Energy bounds for the spin-½ XX chain with correlated random bonds

An infinite chain has spins Sₙ of length ½ (ħ = 1). A bond of type A adds 0.75 (SˣₙSˣₙ₊₁ + SʸₙSʸₙ₊₁) to H, and one of type B adds SˣₙSˣₙ₊₁ + SʸₙSʸₙ₊₁. The letters form a Markov chain: A follows A with probability 2/3, and follows B with probability 1/2. Bound the ground-state energy per site, e.

Bounds are rounded outwards (lower ones down, upper ones up). Gaps and percentages come from the printed numbers.

A and B have frequencies 3/5 and 2/5. Share each term equally among the windows of three spins that hold it. H is the sum of the windows' operators, so e is at least the mean of their lowest levels.

bonds | frequency | operator | lowest level
AA | 2/5 | 0.375 (Sˣ₁Sˣ₂ + Sʸ₁Sʸ₂) + 0.375 (Sˣ₂Sˣ₃ + Sʸ₂Sʸ₃) | −3√2/16 ≈ −0.2652
AB | 1/5 | 0.375 (Sˣ₁Sˣ₂ + Sʸ₁Sʸ₂) + 0.5 (Sˣ₂Sˣ₃ + Sʸ₂Sʸ₃) | −0.3125
BA | 1/5 | 0.5 (Sˣ₁Sˣ₂ + Sʸ₁Sʸ₂) + 0.375 (Sˣ₂Sˣ₃ + Sʸ₂Sʸ₃) | −0.3125
BB | 1/5 | 0.5 (Sˣ₁Sˣ₂ + Sʸ₁Sʸ₂) + 0.5 (Sˣ₂Sˣ₃ + Sʸ₂Sʸ₃) | −√2/4 ≈ −0.3536

So e ≥ −0.3018.

From above, cut the chain into blocks in symmetrized ground states, so that cut bonds average to zero. For example, open blocks have ground energies −0.375 for A, −0.500 for B, −0.839 for AAA, −0.952 for AAB, −0.901 for ABA, −1.008 for ABB, −1.068 for BAB and −1.118 for BBB. Cuts chosen from left to right, each after seeing the bonds of the longest allowed block and the next bond, give e ≤ −0.212 for blocks of up to 2 spins, −0.238 for 4, −0.249 for 6, −0.255 for 8 and −0.258 for 10.

In the optimized lower bounds below, each window may pass to the next any operator on their common spins, which can beat the shares printed above. A gap is the distance to −0.258, as a fraction of |e| ≈ 0.258.

spins | words | equal shares | gap | optimized | gap | time
3 | 4 | −0.3018 | 17% | −0.3018 | 17% | 0.2 s
4 | 8 | −0.318 | 23% | −0.3014 | 17% | 0.5 s
5 | 16 | −0.292 | 13% | −0.285 | 10% | 2 s
6 | 32 | −0.298 | 16% | −0.285 | 10% | 12 s

Hence −0.285 ≤ e ≤ −0.258. The lower bound comes from the optimized windows of five spins in this table, by a separate certificate that is not printed. As an uncertified estimate, a matrix-product state on a typical sample of 1500 bonds has −0.272 per site, which suggests that roughly 52% of this gap is the upper bound's.